Two protons and five neutrons in the 0f7/2 shell with an attraction in J = 2 pairs alone: bounds on the lowest I = 1/2, T = 3/2 level

Two protons and five neutrons occupy one j = 7/2 orbit, a finite basis of 16 states. In MeV,
H = −n₂,
where n_J counts the pairs of angular momentum J = 0, …, 7 (isospin 1 for even J, 0 for odd). The lowest level thus has as many J = 2 pairs as its quantum numbers permit. Bound E, the lowest of the four levels with total spin I = 1/2 and isospin T = 3/2.

Bounds are rounded outwards (lower ones down, upper ones up), and the certificate's collected terms down. Gaps and percentages come from the printed numbers.

⟨H⟩ depends only on the mean n_J ≥ 0, so minimizing it under any conditions that every state obeys bounds E from below. There are 7·6/2 = 21 pairs, so E ≥ 21·(−1) = −21. Written as a sum over pairs, T² fixes Y = n₀ + n₂ + n₄ + n₆ at T(T + 1)/2 + 3·7·5/8 = 15. Likewise I² fixes X = 2 n₁ + 6 n₂ + 12 n₃ + 20 n₄ + 30 n₅ + 42 n₆ + 56 n₇ at I(I + 1) + 7·5·j(j + 1) = 3/4 + 2205/4 = 552. These sum rules give −11.50, at n₂ = 23/2, n₆ = 7/2 and n₇ = 6.

The square of the rank-k multipole operator (k = 2, …, 7) can't be negative. Recoupled into pairs, it is G_k = 7 + 2 Σ R_k(J) n_J ≥ 0, with R_k(J) = −8(−1)^J{7/2 7/2 J; 7/2 7/2 k} (a 6j symbol). The isovector one (k ≥ 1) is G′_k = 21 + 2 (Σ_(J even) − 3 Σ_(J odd)) R_k(J) n_J ≥ 0. The SO(5) quasi-spin Casimir gives n₀ = [(7 − v)(15 − v)/4 + t(t + 1) − 15/4]/8 at seniority v and reduced isospin t. State counting allows (v, t) = (3, 1/2), (5, 3/2) and (5, 1/2), with n₀ = 9/8, 5/8 and 1/4, so 1/4 ≤ n₀ ≤ 9/8.

Of these 15 inequalities the minimum violates five. Each step imposes the violated one that raises the bound most. Only the closest runners-up are named, and bounds come from the unrounded minima.
1. G′₁ = 21 − (126 n₀ − 354 n₁ + 102 n₂ − 234 n₃ + 46 n₄ − 18 n₅ − 42 n₆ + 294 n₇)/63 is −163/7 there. Imposing G′₁ ≥ 0 gives E ≥ −8.96, at n₁ = 163/96, n₂ = 573/64, n₆ = 387/64 and n₇ = 413/96. In its place, G₇ (which was −3.7) would give −9.60, G₄ (which was −2.2) would give −10.56 and G₆ (which was −0.82) would give −11.16.
2. Imposing n₀ ≥ 1/4 gives E ≥ −8.67, at n₀ = 1/4, n₁ = 163/96, n₂ ≈ 8.66, n₆ ≈ 6.09 and n₇ = 413/96. In its place, G₃ (which was −0.36) would give no gain, G₄ (which was −1.2) would give no gain and G₆ (which was −0.39) would give no gain.
3. G₃ = 7 − (462 n₀ + 286 n₁ + 22 n₂ − 186 n₃ − 202 n₄ + 6 n₅ + 238 n₆ − 98 n₇)/231 is −0.88 there. Imposing G₃ ≥ 0 gains nothing, but moves the minimum to n₀ = 1/4, n₁ ≈ 1.29, n₂ ≈ 8.66, n₃ ≈ 0.504, n₆ ≈ 6.09 and n₇ ≈ 4.21.
4. G₄ = 7 + (1386 n₀ + 506 n₁ − 462 n₂ − 606 n₃ + 154 n₄ + 618 n₅ − 462 n₆ + 98 n₇)/693 is −1.24 there. Imposing G₄ ≥ 0 gains nothing, but moves the minimum to n₀ = 1/4, n₁ ≈ 0.7759, n₂ ≈ 8.661, n₃ ≈ 0.1789, n₅ ≈ 1.612, n₆ ≈ 6.089 and n₇ ≈ 3.433.
5. G₇ = 7 − (12870 n₀ − 10010 n₁ + 6006 n₂ − 2730 n₃ + 910 n₄ − 210 n₅ + 30 n₆ − 2 n₇)/6435 is −0.28 there. Imposing G₇ ≥ 0 gives E ≥ −8.60, at n₀ = 1/4, n₁ ≈ 0.936, n₂ ≈ 8.59, n₃ ≈ 0.153, n₄ ≈ 0.109, n₅ ≈ 1.32, n₆ ≈ 6.05 and n₇ ≈ 3.59.
Now all 15 hold. For a certificate, subtract the conditions with rounded multipliers, collect terms, and give all 21 pairs the lowest coefficient:
H ≥ H − 0.1094 G′₁ − 1.476 (n₀ − 1/4) − 0.2656 G₃ − 0.1719 G₄ − 0.2418 G₇ − 0.244 (Y − 15) − 0.02149 (X − 552)
≥ 8.8389 − 0.8302 n₀ − 0.8306 n₁ − 0.8303 n₂ − 0.8304 n₃ − 0.8302 n₄ − 0.8303 n₅ − 0.8302 n₆ − 0.8300 n₇
≥ 8.8389 − 21·0.8306 ≥ −8.61. The unrounded certificate, which isn't printed, proves the stronger −8.60.
Leaving out one group at a time, the linear program falls to −8.85 without the G′_k, to −8.78 without seniority, to −8.67 without the even-rank G_k and to −8.67 without the odd-rank G_k.

Trial states in this sector bound E from above. One of greatest G₂, with n_J ≈ 0.59, 0.82, 4.98, 1.01, 3.81, 1.43, 5.61, 2.74, gives E ≤ −4.98. The best I = 1/2, T = 3/2 vector in 133 determinants (90 ms), with n_J ≈ 0.60, 0.69, 5.17, 1.00, 3.41, 1.77, 5.81, 2.54, gives E ≤ −5.16. The best vector's excess of 3.45 MeV over −8.61 comes from the certificate's terms (multiplier times value in the unrounded state), led by 0.1094·9.08 for G′₁ (29%), 0.2656·3.28 for G₃ (25%), 0.1719·3.21 for G₄ (16%), 1.476·0.354 for (n₀ − 1/4) (15%) and 0.2418·2.02 for G₇ (14%). The other 1% is rounding and smaller terms.

For O of the form a†a†a† (T1) or a†a†a (T2), the three-body terms of O†O + OO† ≥ 0 cancel, which leaves 37 matrix conditions on the n_J, of size ≤ 8. Step 5 violates 19, above all T2 at rank 1/2 and isospin 1/2. That one implies −103 n₀ − 83 n₁ + n₂ + 117 n₃ + 128 n₄ − 2 n₅ − 74 n₆ + 48 n₇ ≥ 0, where step 5 has −341, and this cut alone gives −7.79. With all 37, a minimum (uncertified) has n_J ≈ 0.25, 0.76, 6.25, 0.99, 2.67, 1.35, 5.84, 2.90.
conditions | E ≥ | gap | time
sum rules | −11.50 | 256% | <1 ms
linear program | −8.60 | 139% | 2 ms
+ T1 | −7.38 | 90% | 30 ms
+ T2 | −6.25 | 44% | 80 ms
Gaps to the upper bound are shares of the 2.48 MeV of binding below −2.68, the mean energy of all T = 3/2 states. So −6.25 ≤ E ≤ −5.16 MeV, with the lower bound from the T2 row, whose own certificate isn't printed.

Nearby spins have these numbers of levels, two lower bounds and upper bound.
I | levels | linear program | + T1, T2 | E ≤
1/2 | 4 | −8.60 | −6.25 | −5.16
3/2 | 9 | −8.54 | −6.24 | −5.47
5/2 | 11 | −8.43 | −6.22 | −5.00
7/2 | 13 | −8.28 | −6.17 | −5.16
9/2 | 14 | −8.08 | −6.03 | −5.12
11/2 | 14 | −7.85 | −5.83 | −4.15
13/2 | 12 | −7.57 | −5.53 | −4.56
15/2 | 11 | −7.25 | −5.17 | −4.03
The lowest T = 3/2 level lies at or below −5.47. Run on all 14 possible spins, listed or not, the linear program leaves I ≤ 21/2 for it, the least bound among the rest being −5.09 at I = 23/2. Adding T1 and T2 leaves I ≤ 13/2, the least bound among the rest being −5.17 at I = 15/2.